Bound states of a network with eight attractive vertices and one lead

The wires are AB, BC, BD, CE, EF, EG, FH, GI, GJ, GK, IL, JK, JL of length 1. A half-infinite lead starts at H. A continuous ψ has the energy ∫ψ′² + Σαψ(vertex)², with α = −3 at F, G, H, I, J and L; α = −2 at B and K; α = 0 at A, D and E; α = 2 at C. Count the levels λ = −κ² below the continuum, and bound them.

Bounds on λ and κ are rounded outwards (lower ones down, upper ones up), and for the supersolution κ coth κℓ is rounded down and κ/sinh κℓ up. Percentages and factors come from the printed bounds, and are rounded up.

For given vertex values, named after the vertices, the least energy is approached with ψ linear on the wires and nearly constant on the leads:

A² + B² + 4C² + D² + 3E² − F² + G² − 2H² − I² − L² − 2AB − 2BC − 2BD − 2CE − 2EF − 2EG − 2FH − 2GI − 2GJ − 2GK − 2IL − 2JK − 2JL
= (A − B)² + (D − B)² − (B + C)² + 5(C − E/5)² − 2(H + F/2)² − (1/2)(F + 2E)² + (24/5)(E − 5G/24)² − (I + G + L)² + (43/24)(G − 24J/43 − 24K/43 + 24L/43)² − (24/43)(J + 67K/24 + 19L/24)² + (91/24)(K + 43L/91)² − (96/91)L².

With six negative squares, there are exactly six negative levels.

Cutting every wire at its midpoint lowers all levels, and forcing ψ = 0 at a vertex's neighbours raises the lowest. Either way, each attractive vertex is left at the centre of a star, whose κ solves one equation.

vertex | cut star | pinned star
B | κ[3 tanh(κ/2)] = 2, κ ≤ 1.223 | unbound: Σ1/ℓ = 3 ≥ 2
F, I, L | κ[2 tanh(κ/2)] = 3, κ ≤ 1.981 | κ[2 coth(κ)] = 3, κ ≥ 1.28
G | κ[4 tanh(κ/2)] = 3, κ ≤ 1.307 | unbound: Σ1/ℓ = 4 ≥ 3
H | κ[1 + tanh(κ/2)] = 3, κ ≤ 1.759 | κ[1 + coth(κ)] = 3, κ ≥ 1.41
J | κ[3 tanh(κ/2)] = 3, κ ≤ 1.544 | unbound: Σ1/ℓ = 3 ≥ 3
K | κ[2 tanh(κ/2)] = 2, κ ≤ 1.544 | unbound: Σ1/ℓ = 2 ≥ 2

So −3.93 ≤ λ₁ ≤ −1.98.

For given vertex values, the least energy plus κ²∫ψ² is a quadratic form. Its matrix Q has the diagonal α + κ×(leads) + Σκ coth κℓ and the off-diagonals −κ/sinh κℓ. At κ = 1.79, (κ coth κℓ, κ/sinh κℓ) is (1.892, 0.615) for ℓ = 1. Rounded down and applied to (1, 1, 1, 1, 3, 11, 12, 10, 56, 19, 11, 59), Q gives

A: 1.892×1 − 0.615×1 = 1.277
B: 3.676×1 − 0.615×(1 + 1 + 1) = 1.831
C: 5.784×1 − 0.615×(1 + 3) = 3.324
D: 1.892×1 − 0.615×1 = 1.277
E: 5.676×3 − 0.615×(1 + 11 + 12) = 2.268
F: 0.784×11 − 0.615×(3 + 10) = 0.629
G: 4.568×12 − 0.615×(3 + 56 + 19 + 11) = 0.081
H: 0.682×10 − 0.615×11 = 0.055
I: 0.784×56 − 0.615×(12 + 59) = 0.239
J: 2.676×19 − 0.615×(12 + 11 + 59) = 0.414
K: 1.784×11 − 0.615×(12 + 19) = 0.559
L: 0.784×59 − 0.615×(56 + 19) = 0.131

Such a positive vector with no negative row (a supersolution) makes Q positive semidefinite, so λ₁ ≥ −3.2041. In general Q has one negative pivot for each level below −κ². Take the pivots from A to L.

At κ = 1.787 they are 1.89, 3.47, 5.67, 1.78, 5.60, 0.713, 4.49, 0.144, 0.695, 2.58, 1.49, 0.0019, and at 1.786 the negative one is L's −0.0028, so −3.1934 ≤ λ₁ ≤ −3.1897.
At κ = 1.75 they are 1.86, 3.37, 5.60, 1.74, 5.51, 0.647, 4.36, −0.00046, 0.845, 2.68, 1.73, 0.147, and at 1.749 the negative ones are H's −0.0046 and L's −0.13, so −3.0625 ≤ λ₂ ≤ −3.0590.
At κ = 1.174 they are 1.42, 1.81, 4.49, 1.04, 4.12, −0.312, 2.61, 1.60, −0.412, 1.17, 0.055, 0.055, and at 1.173 the negative ones are F's −0.31, I's −0.41 and L's −0.043, so −1.3783 ≤ λ₃ ≤ −1.3759.
At κ = 0.886 they are 1.25, 1.13, 3.81, 0.437, 3.49, −0.724, 1.84, 0.165, −1.02, 0.491, −2.39, 0.0018, and at 0.885 the negative ones are F's −0.73, I's −1.0, K's −2.4 and L's −0.0019, so −0.7850 ≤ λ₄ ≤ −0.7832.
At κ = 0.789 they are 1.20, 0.918, 3.51, 0.085, 2.75, −0.898, 1.60, −0.159, −0.932, 0.385, −3.06, 0.0061, and at 0.788 the negative ones are F's −0.90, H's −0.17, I's −0.94, K's −3.1 and L's −0.0027, so −0.6226 ≤ λ₅ ≤ −0.6209.
At κ = 0.76 they are 1.19, 0.858, 3.41, −0.052, 4.59, −0.810, 1.60, −0.058, −0.915, 0.360, −3.23, 0.020, and at 0.759 the negative ones are D's −0.057, F's −0.81, H's −0.066, I's −0.94, K's −3.4 and L's −0.014, so −0.5776 ≤ λ₆ ≤ −0.5760.

Against those upper bounds, κ² of the deepest cut stars overstates the binding energies by at most 24%, 29%, a factor of 2.9, a factor of 4.0, a factor of 3.9 and a factor of 4.2, and the supersolution, with κ set just above the numerical ground state's, overstates the first by at most 0.46%.

With R the inverse of the zero-energy form's matrix, changing one α by −1/Rᵥᵥ makes that form singular, and a level passes through zero.

vertex | α | Rᵥᵥ | the count becomes
A | 0 | 5/24 | 7 for α < −24/5
B | −2 | −19/24 | 5 for α ≥ −14/19 ≈ −0.737
C | 2 | 5/24 | 7 for α < −14/5
D | 0 | 5/24 | 7 for α < −24/5
E | 0 | 5/24 | 7 for α < −24/5
F | −3 | −7/6 | 5 for α ≥ −15/7 ≈ −2.14
G | −3 | 0 | 6 for every α
H | −3 | −19/24 | 5 for α ≥ −33/19 ≈ −1.74
I | −3 | −91/96 | 5 for α ≥ −177/91 ≈ −1.95
J | −3 | 0 | 6 for every α
K | −2 | 5/96 | 7 for α < −106/5
L | −3 | −91/96 | 5 for α ≥ −177/91 ≈ −1.95